Temple's bound for an excited level of He₄H₃¹⁰⁺ as a piece of the triangular lattice

Nuclei 1–7, of charges 2, 2, 1, 1, 1, 2, 2, are fixed in the xy plane at (0,1), (0,3), (1,0), (1,2), (1,4), (2,1) and (2,3), with x in units of 0.75 and y in units of 0.75√3. An electron in ℝ³, at distances r₁, …, r₇ from them, has H = −½Δ − 2/r₁ − 2/r₂ − 1/r₃ − 1/r₄ − 1/r₅ − 2/r₆ − 2/r₇ in atomic units. We enclose the lowest level E that transforms like y under D₂h, about the centroid, from a trial function's mean ⟨H⟩ and variance σ².

Bounds are rounded outwards (lower ones down, upper ones up), and gaps come from the printed numbers. Each basis's ⟨H⟩ and Eckart's numerator are rounded up, and ρ and Eckart's denominator down.

The point group D₂h makes the sites within {1,2,6,7} and {3,5} equivalent. The distances, which the sums use unrounded, are
site | to 1 | to 2 | to 3 | to 4 | to 5 | to 6 | to 7 | others' charge/distance, summed
1 | 0 | 2.60 | 1.5 | 1.5 | 3.97 | 1.5 | 3 | 4.36
3 | 1.5 | 3.97 | 0 | 2.60 | 5.20 | 1.5 | 3.97 | 4.25
4 | 1.5 | 1.5 | 2.60 | 0 | 2.60 | 1.5 | 1.5 | 6.10

All trial functions below have E's symmetry. If ρ is at most the next level of that symmetry, then ⟨(H−E)(H−ρ)⟩ ≥ 0, so E ≥ ⟨H⟩ − σ²/(ρ − ⟨H⟩) once ⟨H⟩ < ρ. Birman–Schwinger with N Sturmian shells on each of the 7 sites and a bounded tail certifies these floors under the first three such levels:
N | lowest | second | third | time
2 | −12.6 | −9.42 | −8.44 | 20 ms
4 | −7.92 | −5.49 | −4.89 | 10 ms
6 | −7.02 | −4.62 | −3.89 | 30 ms
8 | −6.82 | −4.41 | −3.61 | 70 ms
12 | −6.75 | −4.34 | −3.52 | 0.5 s
16 | −6.724 | −4.333 | −3.510 | 3.0 s
So take ρ = −4.34.

As a first trial function u, add up
2e^(−0.4rᵢ²) + 10e^(−2rᵢ²) + 6e^(−12rᵢ²) for i = 1,6, and its negative for i = 2,7;
−e^(−0.4rᵢ²) + 2e^(−2rᵢ²) for i = 3, and its negative for i = 5.
With T = −½Δ and V = T − H, normalized u has ⟨T⟩ = 2.05, ⟨V⟩ = 8.58, ‖Tu‖² = 13.58, 2⟨Tu,Vu⟩ = 54.60 and ⟨V²⟩ = 88.07. So ⟨H⟩ is in [−6.53, −6.52] and σ² = ‖Hu‖² − ⟨H⟩² ≈ 13.58 − 54.60 + 88.07 − 42.58, from unrounded integrals, is at most 4.48, which gives E ≥ −6.53 − 4.48/2.18 ≥ −8.59.

Now give each site Gaussians with exponents 0.04×2.5ʲ, j = 0–32 for s, 0–16 for p, 0–7 for d and 2–5 for f, and keep their combinations of that symmetry; the interval integrals take 15 s. Temple uses the Ritz vector, and Lehmann's bound is Temple's maximized over the basis, which grows in j or in angular momentum, whichever gives the smaller σ². The split is the percentage of σ² within 0.06 of a site, from 0.06 to 0.6, and beyond 0.6 (uncertified).
basis | size | ⟨H⟩ | σ² ≤ | split | Temple | Lehmann | its gap/(−E)
s, j≤4 | 10 | −6.415 | 5.10 | 37/51/12 | −8.88 | −8.11 | 25%
s, j≤7 | 16 | −6.590 | 3.50 | 77/15/8 | −8.15 | −7.63 | 15%
s, j≤11 | 24 | −6.595 | 1.06 | 58/14/28 | −7.07 | −7.01 | 6.2%
s, j≤16 | 34 | −6.595 | 0.505 | 13/29/58 | −6.82 | −6.80 | 3.1%
sp, j≤16 | 102 | −6.7076 | 0.0855 | 69/10/21 | −6.744 | −6.741 | 0.50%
sp, j≤21 | 112 | −6.7076 | 0.0344 | 23/25/52 | −6.723 | −6.720 | 0.18%
spd, j≤21 | 152 | −6.70995 | 0.00778 | 78/7/15 | −6.7133 | −6.7130 | 0.045%
spd, j≤26 | 162 | −6.709954 | 0.00235 | 28/24/48 | −6.71095 | −6.71080 | 0.013%
spdf, j≤26 | 194 | −6.710029 | 0.000873 | 71/13/16 | −6.71040 | −6.71036 | 0.0049%
spdf, j≤32 | 206 | −6.7100291 | 0.000306 | 18/37/45 | −6.710159 | −6.710120 | 0.0014%
In the last row Temple's bound is 0.000306/2.37 ≈ 0.00013 under ⟨H⟩, and beats the Sturmian floor −6.724.

Raising the top exponent from 9.1×10⁶ to 8.9×10⁸ divides σ² by 3.3 and lifts Temple's bound by 0.0024, while the unrounded ⟨H⟩ moves by less than 10⁻⁹. A missing cusp costs variance in proportion to (charge × ψ)² at the site. The best ψ has |ψ| = 0.79 at {1,2,6,7}, |ψ| = 0.11 at {3,5} and |ψ| < 0.0001 at {4}, which, counting every site, predicts shares of 100%, <1% and <1%; within 0.06 of the sites, the row spd, j≤21 has 100%, <1% and <1%. In the row s, j≤7, Lehmann's vector cuts Temple's error, measured from −6.7100291, 1.6-fold although only 80% of it is the wanted state; 12% is the last row's second Ritz state, at −4.33.

Leaving out some of the 206 functions moves the two unrounded bounds as follows:
left out | ⟨H⟩ rises by | Lehmann falls by
j>11 | 2.2×10⁻⁵ | 0.16
exponents up to 0.1 | 6.4×10⁻⁸ | 1.6×10⁻⁷
p | 0.0032 | 0.018
d | 0.0012 | 0.0044
f | 7.4×10⁻⁵ | 0.00044
those on {1,2,6,7} | 0.32 | 0.66
those on {3,5} | 0.0013 | 0.00083
those on {4} | 0.00031 | 0.0014

The second level's floor from N = 2, −9.42, is under E itself and can't serve as ρ. With ρ = −5.49 from N = 4, Temple's last gap would be 0.00025 in place of 0.00013. Lehmann's method with two levels under ρ = −3.51 gives E ≥ −6.710096. Its floor for the second level of this symmetry, with the second Ritz value, puts that level in [−4.32826, −4.32807], which is [2.38176, 2.38203] above E. By Eckart's inequality, at most (⟨H⟩ − E)/(ρ − E) ≤ 6.7×10⁻⁵/2.37 ≤ 2.9×10⁻⁵ of the last Ritz vector's squared norm lies outside the true state. Altogether −6.710096 ≤ E ≤ −6.7100291.